Bounds from concavity in the t–Jz model on a chain with four-rings and four sites per cell at n = 5/8

Spin-½ electrons move on an infinite one-dimensional lattice with sites A, B, C and D in each cell, and the operators c are projected so that no site is doubly occupied. Each cell's bonds, with the far end's cell offset in brackets, are of four types:
  α: A–D
  β: B–D, C–D
  γ: A–A(1)
  δ: D–D(1)
Coordination numbers are 3 for A, 1 for B and C, and 5 for D.

  H = Σ_bonds [−t T_ij + Jz(Sᶻ_i Sᶻ_j − (1/4) n_i n_j)],

with T_ij = Σ_σ (c†_iσ c_jσ + h.c.), n_i = n_i↑ + n_i↓ and S_i the spin at i. Here t = 1 and Jz = 0.4. There are n = 5/8 electrons per site, or 5/2 per cell, with any magnetization, and e is the ground-state energy per site. What do energy bounds at other values of Jz prove about w = ⟨∂H/∂Jz⟩ per site, in any ground state at Jz = 0.4?

Bounds on e and w are rounded outwards (lower ones down, upper ones up). Gaps come from the printed numbers.

Here w = 0.25⟨Sᶻ_i Sᶻ_j on α bonds⟩ − 0.0625⟨n_i n_j on α bonds⟩ + 0.5⟨Sᶻ_i Sᶻ_j on β bonds⟩ − 0.125⟨n_i n_j on β bonds⟩ + 0.25⟨Sᶻ_i Sᶻ_j on γ bonds⟩ − 0.0625⟨n_i n_j on γ bonds⟩ + 0.25⟨Sᶻ_i Sᶻ_j on δ bonds⟩ − 0.0625⟨n_i n_j on δ bonds⟩, averaged over equivalent terms. The ground state at Jz = 0.4 is a trial state at any other Jz, so e(Jz) ≤ e(0.4) + (Jz − 0.4)w. A lower bound at a larger Jz therefore limits w from below, and one at a smaller Jz from above.

Lower bounds come from Anderson's argument. In a symmetry-averaged state equivalent terms have equal means, so one cell of H − μ Σ n_i has the same mean as any cluster operator h with the same total coefficient for each type of term. That mean is at least the lowest level of h over all particle numbers. The equivalent sites are B ~ C. The coefficients are optimized on the sites A0 B0 D0 A1 D1, and then on A0 A1 D1 A2 B2 C2 D2 A3 D3 A4, there with T_ij and S_i·S_j allowed on further pairs, in 14 s a point. Sites are named by position, so B1 is site B of cell 1. Upper bounds are from matrix-product states of bond dimension up to 56. The gap between the two is given relative to the energy that the upper bound gains over uncorrelated sites, filled at random.

At Jz = 0.4, with sites numbered from 1 as listed, the coefficients on five sites, at μ = 0.33, round to
  h = −0.69 T_13 − 0.31 T_45 − 2 T_23 − T_14 − T_35 + 0.93 Sᶻ_1 Sᶻ_3 − 0.53 Sᶻ_4 Sᶻ_5 + 0.8 Sᶻ_2 Sᶻ_3 + 0.4 Sᶻ_1 Sᶻ_4 + 0.4 Sᶻ_3 Sᶻ_5 + 0.56 n_1 n_3 − 0.66 n_4 n_5 − 0.2 n_2 n_3 − 0.1 n_1 n_4 − 0.1 n_3 n_5 − 0.5 n_1 + 0.17 n_4 − 0.66 n_2 − 0.91 n_3 + 0.58 n_5.
With 0, 1, 2, … electrons the lowest levels are about 0.00, −3.07, −4.246, −4.245, −3.87, −2.39. The proved minimum gives e ≥ [−4.2465 + 0.33 × 2.5]/4 ≥ −0.856.

At Jz = 0.8, the coefficients on five sites, at μ = 0.13, round to
  h = −0.63 T_13 − 0.37 T_45 − 2 T_23 − T_14 − T_35 + 1.19 Sᶻ_1 Sᶻ_3 − 0.39 Sᶻ_4 Sᶻ_5 + 1.6 Sᶻ_2 Sᶻ_3 + 0.8 Sᶻ_1 Sᶻ_4 + 0.8 Sᶻ_3 Sᶻ_5 + 0.64 n_1 n_3 − 0.84 n_4 n_5 − 0.4 n_2 n_3 − 0.2 n_1 n_4 − 0.2 n_3 n_5 − 0.52 n_1 + 0.39 n_4 − 0.26 n_2 − 0.8 n_3 + 0.67 n_5.
The levels are about 0.00, −2.85, −3.958, −3.954, −3.62, −2.52. The proved minimum gives e ≥ [−3.9576 + 0.13 × 2.5]/4 ≥ −0.909. A separate certificate, not shown, has less rounded coefficients, and its own minimum over all particle numbers gives −0.908.

The table's other lower bounds, including all those on 10 sites, come from separate certificates that are not shown. Unless stated otherwise, what follows uses the better lower bound in each row.
Jz | lower bound, 5 sites | lower bound, 10 sites | upper bound | uncorrelated sites | gap
0 | −0.815 | −0.643 | – | – | –
0.1 | −0.823 | −0.654 | – | – | –
0.2 | −0.833 | −0.666 | −0.628 | −0.024 | 6.3%
0.3 | −0.844 | −0.678 | – | – | –
0.4 | −0.856 | −0.691 | −0.648 | −0.049 | 7.2%
0.6 | −0.881 | −0.717 | – | – | –
0.8 | −0.908 | −0.745 | −0.694 | −0.098 | 8.6%
1.2 | −0.965 | −0.809 | – | – | –
1.6 | −1.026 | −0.895 | – | – | –

The chords from Jz = 0.4 are:
  to 0: w ≤ (−0.648 + 0.643)/0.4 ≤ −0.012
  to 0.1: w ≤ (−0.648 + 0.654)/0.3 ≤ 0.020
  to 0.2: w ≤ (−0.648 + 0.666)/0.2 ≤ 0.090
  to 0.3: w ≤ (−0.648 + 0.678)/0.1 ≤ 0.300
  to 0.6: w ≥ (−0.717 + 0.648)/0.2 ≥ −0.345
  to 0.8: w ≥ (−0.745 + 0.648)/0.4 ≥ −0.243
  to 1.2: w ≥ (−0.809 + 0.648)/0.8 ≥ −0.202
  to 1.6: w ≥ (−0.895 + 0.648)/1.2 ≥ −0.206
So −0.202 ≤ w ≤ −0.012, from Jz = 1.2 and 0. The trial state has −0.105 (uncertified). With five sites the range is −0.315 to 0.418. The short chord to 0.6 is not the best, and over so small a step the gap 0.043 amounts to 0.22 in w.

At Jz = 0.2 the best chords go to 1.2 and 0: w ≥ (−0.809 + 0.628) ≥ −0.181 and w ≤ (−0.628 + 0.643)/0.2 ≤ 0.075, against −0.099 in the trial state.
At Jz = 0.8 the best chords go to 1.6 and 0: w ≥ (−0.895 + 0.694)/0.8 ≥ −0.252 and w ≤ (−0.694 + 0.643)/0.8 ≤ −0.063, against −0.123 in the trial state.
These two ranges overlap, so they do not prove that w changes at all. Concavity also fills in the table: e(0.5) is at least the average of −0.691 and −0.717, so at least −0.704, and at most −0.648 + 0.1 × (−0.012) ≤ −0.649.